Onsager's bound for 80 ions in a round harmonic trap

80 classical point ions move in three dimensions: 40 of kind A (charge q = 1, stiffness s = 1) and 40 of kind B (charge q = 2, stiffness s = 2). A pair at distance r has the energy qq′/r, and the trap gives each particle qsρ²/2, where ρ is its distance from the centre. Enclose the lowest energy E₀.

Bounds are rounded outwards (lower ones down, upper ones up). Percentage gaps come from the printed bounds.

Onsager's idea is to smear each charge over a ball of radius a. By Newton's theorem that can only lower the repulsions, and it adds the self-energy 3q²/(5a). The result is a charged fluid, whose energy is convex in its density, so it can't lie below the fluid's equilibrium.

The fluid. A layer that encloses the charge y balances at ρ³ = y/s, and adds (3/2)(sy²)^(1/3) per unit charge, whose integral is 0.9(sy⁵)^(1/3). Stiffer kinds lie inside, with empty gaps between them.
kind | y | ρ | energy
B | 0 to 80 | 0 to 3.42 | 1684.2
A | 80 to 120 | 4.309 to 4.932 | 1290.7
The total is 2974.9.

Smearing also raises a particle's trap energy by (3/10)qsa². The two costs are least at a³ = q/s, when the ball has the fluid's density, and then total 0.9q²/a. The table uses the unrounded a.
kind | a | cost each | cost in all
A | 1 | 0.9 | 36.0
B | 1 | 3.6 | 144.0
Subtracting 180.0 gives E₀ ≥ 2794.9.

The best of 300 numerical descents gives 2794.9 ≤ E₀ ≤ 2805.2. Its particles lie at these ρ:
kind | fluid | crystal | 2a | median distance to the nearest particle of any kind
A | 4.31–4.93 | 40 at 4.57–4.59 | 2.00 | 2.19
B | 0.00–3.42 | 6 at 1.19–1.22, 34 at 2.60–2.81 | 2.00 | 1.63

Overlapping balls account for 4.2% of the gap (uncertified, from unrounded values): 130 BB pairs within 2.00, the closest at 1.54. The rest is the smeared crystal's energy above the fluid's. Relative to the correlation energy, 169.7, by which the crystal undercuts the 2974.9 of the fluid, the gap is 6.1%. Other shapes, each at its best size, do no better:
smearing | lower bound | gap
hollow spheres | 2785.9 | 11%
Gaussian clouds | 2788.8 | 9.7%
balls of one radius, 1 | 2794.9 | 6.1%

By the virial theorem the trap holds a third of E₀, so in any ground state its energy is between 931.6 and 935.1.